A ferromagnet with one antiferromagnetic bond on the complete bipartite graph of 2 + 4 sites

For spins ½, Dᵢⱼ = 1/4 − Sᵢ·Sⱼ projects a pair on its singlet. Up to which K is the polarized state, of energy 0, a ground state?
  (a) H = 4D₁₃ + 4D₁₄ + D₁₅ + 4D₁₆ + D₂₃ + D₂₄ + D₂₅ − K·D₂₆
  (b) H = 2D₁₃ + D₁₄ + 2D₁₅ + 2D₁₆ + 3D₂₃ + 3D₂₅ + 3D₂₆ − K·D₂₄
  (c) H = D₁₃ + 2D₁₄ + D₁₆ + 2D₂₃ + 2D₂₄ + 2D₂₅ + 2D₂₆ − K·D₁₅

Bounds are rounded outwards (lower ones down, upper ones up).

(a) By the octopus inequality of Caputo, Liggett and Richthammer, a star of positive couplings obeys Σᵢ JᵢDₖᵢ ≥ Σ JᵢJⱼDᵢⱼ/ΣJ, summed over the pairs of its ends, just as a star of conductances equals a mesh. Remove sites 3, 4, 5 and 1 in turn:
  4D₁₃ + D₂₃ ≥ (4/5)D₁₂
  4D₁₄ + D₂₄ ≥ (4/5)D₁₂, making (8/5)D₁₂
  D₁₅ + D₂₅ ≥ (1/2)D₁₂, making (21/10)D₁₂
  (21/10)D₁₂ + 4D₁₆ ≥ (84/61)D₂₆
So H ≥ (84/61 − K)D₂₆, whatever the number of flipped spins.

One flipped spin with amplitudes cᵢ has 2⟨ψ|Dᵢⱼ|ψ⟩ = (cᵢ − cⱼ)². Take the network's voltages, in reverse order: c₂ = 61, c₆ = 0,
  c₁ = (40c₆ + 21c₂)/61 = 21
  c₅ = (c₁ + c₂)/2 = 41
  c₄ = (4c₁ + c₂)/5 = 29
  c₃ = (4c₁ + c₂)/5 = 29
Then 2⟨ψ|H|ψ⟩ = 4·8² + 4·8² + 20² + 4·21² + 32² + 32² + 20² − 61²K = 5124 − 3721K. The threshold is exactly K = 84/61 ≈ 1.3770.

Subtracting the mean of c leaves this unchanged, and makes the squared norm 7525 − 181²/6 = 12389/6. At K = 2, then, the ground-state energy is at least 84/61 − 2 = −38/61 ≥ −0.6230 and at most (5124 − 7442)/(2·(12389/6)) ≤ −0.5613. Numerically (uncertified) it is −0.575.

(b) Remove sites 3, 5, 6 and 1 in turn:
  2D₁₃ + 3D₂₃ ≥ (6/5)D₁₂
  2D₁₅ + 3D₂₅ ≥ (6/5)D₁₂, making (12/5)D₁₂
  2D₁₆ + 3D₂₆ ≥ (6/5)D₁₂, making (18/5)D₁₂
  (18/5)D₁₂ + D₁₄ ≥ (18/23)D₂₄
So H ≥ (18/23 − K)D₂₄.

The voltages are c₂ = 23, c₄ = 0,
  c₁ = (5c₄ + 18c₂)/23 = 18
  c₆ = (2c₁ + 3c₂)/5 = 21
  c₅ = (2c₁ + 3c₂)/5 = 21
  c₃ = (2c₁ + 3c₂)/5 = 21
Then 2⟨ψ|H|ψ⟩ = 2·3² + 18² + 2·3² + 2·3² + 3·2² + 3·2² + 3·2² − 23²K = 414 − 529K. The threshold is exactly K = 18/23 ≈ 0.7826.

The squared norm becomes 2176 − 104²/6 = 1120/3. At K = 1, then, the ground-state energy is at least 18/23 − 1 = −5/23 ≥ −0.2174 and at most (414 − 529)/(2·(1120/3)) = −69/448 ≤ −0.1540. Numerically it is −0.156.

(c) Remove sites 3, 4, 6 and 2 in turn:
  D₁₃ + 2D₂₃ ≥ (2/3)D₁₂
  2D₁₄ + 2D₂₄ ≥ D₁₂, making (5/3)D₁₂
  D₁₆ + 2D₂₆ ≥ (2/3)D₁₂, making (7/3)D₁₂
  (7/3)D₁₂ + 2D₂₅ ≥ (14/13)D₁₅
So H ≥ (14/13 − K)D₁₅.

The voltages are c₁ = 13, c₅ = 0,
  c₂ = (6c₅ + 7c₁)/13 = 7
  c₆ = (c₁ + 2c₂)/3 = 9
  c₄ = (c₁ + c₂)/2 = 10
  c₃ = (c₁ + 2c₂)/3 = 9
Then 2⟨ψ|H|ψ⟩ = 4² + 2·3² + 4² + 2·2² + 2·3² + 2·7² + 2·2² − 13²K = 182 − 169K. The threshold is exactly K = 14/13 ≈ 1.0769.

The squared norm becomes 480 − 48²/6 = 96. At K = 2, then, the ground-state energy is at least 14/13 − 2 = −12/13 ≥ −0.9231 and at most (182 − 338)/(2·96) = −13/16 = −0.8125. Numerically it is −0.835.